A sum of squares for the Hubbard model on a square

The operator cᵢσ removes an electron of spin σ, with nᵢσ = c†ᵢσcᵢσ and nᵢ = nᵢ↑ + nᵢ↓. Summing over both spins, over all sites and over the bonds 1–2, 1–4, 2–3, 3–4, H = −Σ t(c†ᵢσcⱼσ + h.c.) + Σ U nᵢ↑nᵢ↓. There are N particles. Enclose the lowest eigenvalue E₀ for
  t = 1; U = −2; N = 4

The aim is to write the energy as a constant plus squares A†A, whose means cannot be negative. H is unchanged by complex conjugation, ↑ ↔ ↓ and the site permutations (1 2 3 4) and (1 3). Average the ground state over the group that these generate, and write ≃ between operators that then have equal means. Then H ≃ −16c†₁↑c₂↑ − 8n₁↑n₁↓. Take
  A₁ = c₁↑ − 4c₂↑ + 9c₃↑ − 4c₄↑ + 2n₁↓c₁↑ − 6n₃↓c₃↑
    A₁†A₁ = n₁↑ + 16n₂↑ + 81n₃↑ + 16n₄↑ + 8n₁↑n₁↓ − 72n₃↑n₃↓ − (4c†₁↑c₂↑ − 9c†₁↑c₃↑ + 4c†₁↑c₄↑ + 36c†₂↑c₃↑ − 16c†₂↑c₄↑ + 36c†₃↑c₄↑ + 8n₁↓c†₁↑c₂↑ − 18n₁↓c†₁↑c₃↑ + 8n₁↓c†₁↑c₄↑ + 6n₃↓c†₁↑c₃↑ − 24n₃↓c†₂↑c₃↑ − 24n₃↓c†₃↑c₄↑ + 12n₁↓n₃↓c†₁↑c₃↑ + h.c.) ≃ 114n₁↑ − 160c†₁↑c₂↑ + 50c†₁↑c₃↑ − 64n₁↑n₁↓ + 64n₁↑c†₁↓c₂↓ + 24n₁↑c†₁↓c₃↓ − 24n₁↑n₃↑c†₁↓c₃↓
  A₂ = 3c†₁↑ + 4c†₂↑ + 3c†₃↑ + 4c†₄↑ + 6n₁↓c†₁↑ − 2n₃↓c†₃↑
    A₂†A₂ = 50 − 9n₁↑ + 72n₁↓ − 16n₂↑ − 9n₃↑ − 8n₃↓ − 16n₄↑ − 72n₁↑n₁↓ + 8n₃↑n₃↓ − (12c†₁↑c₂↑ + 9c†₁↑c₃↑ + 12c†₁↑c₄↑ + 12c†₂↑c₃↑ + 16c†₂↑c₄↑ + 12c†₃↑c₄↑ + 24n₁↓c†₁↑c₂↑ + 18n₁↓c†₁↑c₃↑ + 24n₁↓c†₁↑c₄↑ − 6n₃↓c†₁↑c₃↑ − 8n₃↓c†₂↑c₃↑ − 8n₃↓c†₃↑c₄↑ − 12n₁↓n₃↓c†₁↑c₃↑ + h.c.) ≃ 50 + 14n₁↑ − 96c†₁↑c₂↑ − 50c†₁↑c₃↑ − 64n₁↑n₁↓ − 64n₁↑c†₁↓c₂↓ − 24n₁↑c†₁↓c₃↓ + 24n₁↑n₃↑c†₁↓c₃↓
  (Σn − 4) ≃ −4 + 8n₁↑, whose mean is 0
Let W = A₁†A₁ + A₂†A₂ − 16(Σn − 4), and compare it with the energy term by term:
operator | coefficient in W | in 16H
c†₁↑c₂↑ | −160 − 96 = −256 | −256
n₁↑n₁↓ | −64 − 64 = −128 | −128
n₁↑ | 114 + 14 − 16·8 = 0 | 0
c†₁↑c₃↑ | 50 − 50 = 0 | 0
n₁↑c†₁↓c₃↓ | 24 − 24 = 0 | 0
n₁↑c†₁↓c₂↓ | 64 − 64 = 0 | 0
n₁↑n₃↑c†₁↓c₃↓ | −24 + 24 = 0 | 0
1 | 50 − 16·(−4) = 114 | 0
So 16H ≃ W − 114. As ⟨W⟩ ≥ 0, E₀ ≥ −57/8 = −7.125.

For an upper bound, fill the orthogonal orbitals (4, 3, 4, 3) and (1, 0, −1, 0) with both spins. Then γᵢⱼ = ⟨c†ᵢcⱼ⟩ for one spin is the sum of vᵢvⱼ/|v|² over the orbitals v, so γ₁₁ = γ₃₃ = 41/50, γ₂₂ = γ₄₄ = 9/50, γ₁₂ = γ₁₄ = γ₂₃ = γ₃₄ = 6/25. By Wick's theorem, ⟨nᵢnⱼ⟩ = γᵢᵢγⱼⱼ − γᵢⱼ², without the last term for opposite spins, so ⟨n₁↑n₁↓⟩ = ⟨n₃↑n₃↓⟩ = 1681/2500, ⟨n₂↑n₂↓⟩ = ⟨n₄↑n₄↓⟩ = 81/2500. This gives −16·(6/25) = −96/25 from the hopping and −4·(1681/2500) − 4·(81/2500) = −1762/625 from the interaction. So ⟨H⟩ = −6.6592.

Hence −7.125 ≤ E₀ ≤ −6.6592, a gap of 12% of the energy that the trial state gains by hopping (3.84). Numerically (uncertified) E₀ ≈ −6.8284, so the lower bound has 64% of the slack. Of the unrounded lower bound's slack in the ground state, in shares rounded to add up, the squares in turn hold 50%, 50%.